Sharing out the kinetic energy in H₅⁴⁺ as a crossed bow tie

Nucleus 1 (charge 1) is at (0,0,0); nuclei 2,3 (charge 1) are at height z = 2.4, 1.5 from the z axis, at azimuths 0° and 180°; nuclei 4,5 (charge 1) are at height z = −2.4, 1.5 from the z axis, at azimuths 90° and 270°. They are held fixed. An electron in ℝ³, at distances r₁, …, r₅ from them, has H = −½Δ − 1/r₁ − … − 1/r₅ in atomic units. How well do fragments of fewer than 5 nuclei bound its ground energy E from below?

Bounds are rounded outwards (lower ones down, upper ones up). Gaps, and the percentages of them closed, come from the printed bounds.

The point group D₂d makes the sites within {2–5} equivalent. The distances are
site | to 1 | to 2 | to 3 | to 4 | to 5
1 | 0 | 2.83 | 2.83 | 2.83 | 2.83
2 | 2.83 | 0 | 3 | 5.25 | 5.25

If H is an average of Hamiltonians with charges on fewer sites, E is at least the average of their ground energies, since H's ground state is a trial state for each of these fragments. If each fragment's weight is shared among its images under D₂d, it's enough to match the total charges 1 on {1} and 4 on {2–5}. Single atoms do best with charge 5 each and the weights 1/5 and 4/5, which gives E ≥ −12.5. For more sites, a search with linear programs picks weights, and charges in steps of 0.5. Pairs are certified in spheroidal coordinates, larger fragments by Birman–Schwinger.

With nearest-neighbour pairs:
−½Δ − 1/r₁ − 4/r₂ (sites 2.83 apart) ≥ −8.354, weight 1
Its images average to H, so E ≥ −8.354.

With all pairs:
−½Δ − 2.5/r₁ − 2.5/r₂ (sites 2.83 apart) ≥ −4.042, weight 2/5
−½Δ − 2.5/r₂ − 2.5/r₄ (sites 5.25 apart) ≥ −3.602, weight 3/5
The charges add up: (2/5)(2.5) = 1 on {1}; (2/5)(2.5) + (3/5)(5) = 4 on {2–5}. So E ≥ −(2/5)(4.042) − (3/5)(3.602) ≥ −3.778.

With triples:
−½Δ − 1.5/r₁ − 1.5/r₂ − 1.5/r₄ (sites 2.83, 2.83, 5.25 apart) ≥ −2.226, weight 2/9
−½Δ − 2/r₁ − 2/r₂ − 2/r₄ ≥ −3.442, weight 1/3
−½Δ − 1.5/r₂ − 1.5/r₃ − 1.5/r₄ (sites 3, 5.25, 5.25 apart) ≥ −1.999, weight 4/9
The charges add up: (2/9)(1.5) + (1/3)(2) = 1 on {1}; (2/9)(3) + (1/3)(4) + (4/9)(4.5) = 4 on {2–5}. So E ≥ −(2/9)(2.226) − (1/3)(3.442) − (4/9)(1.999) ≥ −2.531.

With quadruples:
−½Δ − 1/r₁ − 1/r₂ − 1/r₃ − 1/r₄ (sites 2.83, 2.83, 2.83, 3, 5.25, 5.25 apart) ≥ −1.628, weight 1/4
−½Δ − 1.5/r₁ − 1.5/r₂ − 1.5/r₃ − 1.5/r₄ ≥ −2.783, weight 1/2
−½Δ − 1/r₂ − 1/r₃ − 1/r₄ − 1/r₅ (sites 3, 5.25, 5.25, 5.25, 5.25, 3 apart) ≥ −1.335, weight 1/4
The charges add up: (1/4)(1) + (1/2)(1.5) = 1 on {1}; (1/4)(3) + (1/2)(4.5) + (1/4)(4) = 4 on {2–5}. So E ≥ −(1/4)(1.628) − (1/2)(2.783) − (1/4)(1.335) ≥ −2.133.

All 5 nuclei together, with 17 Sturmian shells each, give −1.9435 ≤ E ≤ −1.9409 in 3.9 s. Gaps are measured from −1.9409.
fragments | site sets tried | lower | gap/(−E) | previous gap closed | added time
atoms | 2 | −12.5 | 544% | – | –
nearest-neighbour pairs | 1 | −8.354 | 330% | 39% | 0.2 s
all pairs | 3 | −3.778 | 95% | 71% | 0.2 s
triples | 3 | −2.531 | 30% | 68% | 18 s
quadruples | 2 | −2.133 | 9.9% | 67% | 12 s

By weight, the chosen pairs are 4.28 apart, against 3.83 over all 10 pairs. Searching again without one pair and its equivalents takes −3.778 to −4.882 for {1,2} and −4.007 for {2,4}. The pair bound lets each fragment choose its own state, with these uncertified moments:
state | ⟨−½Δ⟩ | ⟨1/r⟩ at 1 | ⟨1/r⟩ at 2–5
{1,2}, charges 2.5, 2.5 | 2.98 | 1.40 | 1.40
{2,4}, charges 2.5, 2.5 | 3.12 | – | 1.34
all 5 | 0.51 | 0.937 | 0.380
On average they pay 3.06 of kinetic energy for 6.84 of attraction, where the real state pays 0.51 for 2.5.

The nuclei repel by at least 2.842, so the −2.531 from triples, unlike the atoms' bound, puts this geometry above −0.5, the energy of hydrogen and 4 distant bare nuclei.